Anticommuting sets for the transverse-field Ising model on an infinite decorated chain of three sites per cell

Each site has a spin ½ with Pauli matrices X, Y, Z, and a string is a product of these. H is the sum of h over all shifts of the site numbers by multiples of 3. Enclose the ground-state energy per cell, e₀, for
  (a) h = −Z₁Z₃ − Z₁Z₄ − Z₂Z₃ − Z₂Z₄ − Z₃Z₆ − X₁ − X₂ − X₃
  (b) h = 2Z₁Z₃ + 3Z₁Z₄ + Z₂Z₃ + 2Z₂Z₄ + 3Z₃Z₆ − 5X₁ − 2X₂ − X₃
  (c) h = 2Z₁Z₃ + Z₁Z₄ + 2Z₂Z₃ − 2Z₂Z₄ − 2Z₃Z₆ − X₁ − X₂ − 2X₃

Bounds are rounded outwards (lower ones down, upper ones up). Percentages come from the rounded numbers as printed.

(a) Giving each term its own lowest eigenvalue, e₀ ≥ −8. After averaging the state over shifts, a string and its shifts have the same mean. These terms anticommute:
  Z₁Z₃ with X₁, X₃
  Z₁Z₄ with X₁, X₄
  Z₂Z₃ with X₂, X₃
  Z₂Z₄ with X₂, X₄
  Z₃Z₆ with X₃, X₆
A sum Σ aP of mutually anticommuting strings squares to Σ a², so it is at least −√(Σ a²). Splitting the terms into such groups,
  −X₁ − Z₁Z₃ ≥ −√(1 + 1) = −√2
  −X₂ − Z₂Z₃ ≥ −√(1 + 1) = −√2
  −X₃ − Z₃Z₆ ≥ −√(1 + 1) = −√2
  −Z₁Z₄ − Z₂Z₄ ≥ −2 (term by term)
and e₀ ≥ −2 − 3√2 ≥ −6.2427.

Putting a = ⟨P⟩ gives Σ⟨P⟩² ≤ 1 on any such set. These inequalities can be added with weights, even where the sets overlap. The weighted sets
  2 × {Z₁Z₃, X₁}
  1 × {Z₁Z₃, X₃}
  2 × {Z₂Z₃, X₂}
  1 × {Z₂Z₃, X₃}
  3 × {Z₁Z₄, X₁}
  3 × {Z₂Z₄, X₂}
  3 × {Z₃Z₆, X₃}
add up to 3⟨Z₁Z₃⟩² + 3⟨Z₁Z₄⟩² + 3⟨Z₂Z₃⟩² + 3⟨Z₂Z₄⟩² + 3⟨Z₃Z₆⟩² + 5⟨X₁⟩² + 5⟨X₂⟩² + 5⟨X₃⟩² ≤ 15. By Cauchy–Schwarz, with each squared coupling divided by its coefficient in that sum,
  ⟨h⟩² ≤ 15·(1/3 + 1/3 + 1/3 + 1/3 + 1/3 + 1/5 + 1/5 + 1/5) = 34,
so e₀ ≥ −√34 ≥ −5.8310.

For an upper bound, take these blocks side by side (unnormalized, with Z = 1 on ↑), repeated every three sites:
  |↑⟩ + 7|↓⟩ on site 1, with ⟨X₁⟩ = 7/25, ⟨Z₁⟩ = −24/25
  |↑⟩ + 4|↓⟩ on site 2, with ⟨X₂⟩ = 8/17, ⟨Z₂⟩ = −15/17
  |↑⟩ + 7|↓⟩ on site 3, with ⟨X₃⟩ = 7/25, ⟨Z₃⟩ = −24/25
A term's mean is the product of its parts' means in the blocks. This gives ⟨h⟩ = −(−24/25)·(−24/25) − (−24/25)·(−24/25) − (−15/17)·(−24/25) − (−15/17)·(−24/25) − (−24/25)·(−24/25) − 7/25 − 8/17 − 7/25 ≤ −5.4895.

Hence −5.8310 ≤ e₀ ≤ −5.4895, a gap of 6.2% of the trial energy's depth below the spectrum's mean (at 0). A ring of 12 sites gives −5.497 (uncertified).

(b) Term by term, e₀ ≥ −19. Grouping the terms,
  −5X₁ + 3Z₁Z₄ ≥ −√(25 + 9) = −√34
  −2X₂ + 2Z₂Z₄ ≥ −√(4 + 4) = −2√2
  −X₃ + 3Z₃Z₆ ≥ −√(1 + 9) = −√10
  2Z₁Z₃ + Z₂Z₃ ≥ −3 (term by term)
and e₀ ≥ −3 − 2√2 − √10 − √34 ≥ −14.8217.

The weighted sets
  4 × {Z₁Z₃, X₁}
  2 × {Z₂Z₃, X₂}
  6 × {Z₁Z₄, X₁}
  3 × {Z₂Z₄, X₂}
  1 × {Z₂Z₄, X₄}
  5 × {Z₃Z₆, X₃}
add up to 4⟨Z₁Z₃⟩² + 6⟨Z₁Z₄⟩² + 2⟨Z₂Z₃⟩² + 4⟨Z₂Z₄⟩² + 5⟨Z₃Z₆⟩² + 11⟨X₁⟩² + 5⟨X₂⟩² + 5⟨X₃⟩² ≤ 21. By Cauchy–Schwarz,
  ⟨h⟩² ≤ 21·(4/4 + 9/6 + 1/2 + 4/4 + 9/5 + 25/11 + 4/5 + 1/5) = 10479/55,
so e₀ ≥ −13.8032.

For an upper bound, start from the uniform mixture with X₁ = X₂ = 1, Z₃Z₆ = −1, repeated every three sites. With c = cos θ and s = sin θ, U = exp(iθG/2) has U†PU = cP + i·sPG if P anticommutes with G. Apply U, with all its repeats, in turn for
  G = Y₁Z₃, c₁ = 3/5, s₁ = −4/5
  G = Y₂Z₃, c₂ = 3/5, s₂ = −4/5
Only products of the fixed strings have nonzero means in the starting state, so ⟨Z₁Z₃⟩ = s₁ = −4/5, ⟨Z₁Z₄⟩ = −s₁² = −16/25, ⟨Z₂Z₃⟩ = s₂ = −4/5, ⟨Z₂Z₄⟩ = −s₁s₂ = −16/25, ⟨Z₃Z₆⟩ = −1, ⟨X₁⟩ = c₁ = 3/5, ⟨X₂⟩ = c₂ = 3/5, ⟨X₃⟩ = 0. This gives ⟨h⟩ = 2·(−4/5) + 3·(−16/25) − 4/5 + 2·(−16/25) + 3·(−1) − 5·(3/5) − 2·(3/5) = −64/5 = −12.8.

Hence −13.8032 ≤ e₀ ≤ −12.8, a gap of 7.8% of the trial energy's depth below the spectrum's mean (at 0). A ring of 12 sites gives −12.965.

(c) Term by term, e₀ ≥ −13. Grouping the terms,
  −X₁ + 2Z₁Z₃ ≥ −√(1 + 4) = −√5
  −X₂ + 2Z₂Z₃ ≥ −√(1 + 4) = −√5
  −2X₃ − 2Z₃Z₆ ≥ −√(4 + 4) = −2√2
  Z₁Z₄ − 2Z₂Z₄ ≥ −3 (term by term)
and e₀ ≥ −3 − 2√2 − 2√5 ≥ −10.3006.

The weighted sets
  1 × {Z₁Z₃, X₁}
  1 × {Z₁Z₃, X₃}
  2 × {Z₂Z₃, X₃}
  1 × {Z₁Z₄, X₁}
  2 × {Z₂Z₄, X₂}
  2 × {Z₃Z₆, X₃}
add up to 2⟨Z₁Z₃⟩² + ⟨Z₁Z₄⟩² + 2⟨Z₂Z₃⟩² + 2⟨Z₂Z₄⟩² + 2⟨Z₃Z₆⟩² + 2⟨X₁⟩² + 2⟨X₂⟩² + 5⟨X₃⟩² ≤ 9. By Cauchy–Schwarz,
  ⟨h⟩² ≤ 9·(4/2 + 1 + 4/2 + 4/2 + 4/2 + 1/2 + 1/2 + 4/5) = 486/5,
so e₀ ≥ −9√30/5 ≥ −9.8591.

For an upper bound, take these blocks side by side, repeated every three sites:
  4|↑⟩ + |↓⟩ on site 1, with ⟨X₁⟩ = 8/17, ⟨Z₁⟩ = 15/17
  7|↑⟩ + |↓⟩ on site 2, with ⟨X₂⟩ = 7/25, ⟨Z₂⟩ = 24/25
  |↑⟩ + 7|↓⟩ on site 3, with ⟨X₃⟩ = 7/25, ⟨Z₃⟩ = −24/25
This gives ⟨h⟩ = 2·(15/17)·(−24/25) + (15/17)·(15/17) + 2·(24/25)·(−24/25) − 2·(24/25)·(15/17) − 2·(−24/25)·(−24/25) − 8/17 − 7/25 − 2·(7/25) ≤ −7.6066.

Hence −9.8591 ≤ e₀ ≤ −7.6066, a gap of 30% of the trial energy's depth below the spectrum's mean (at 0). A ring of 12 sites gives −7.634.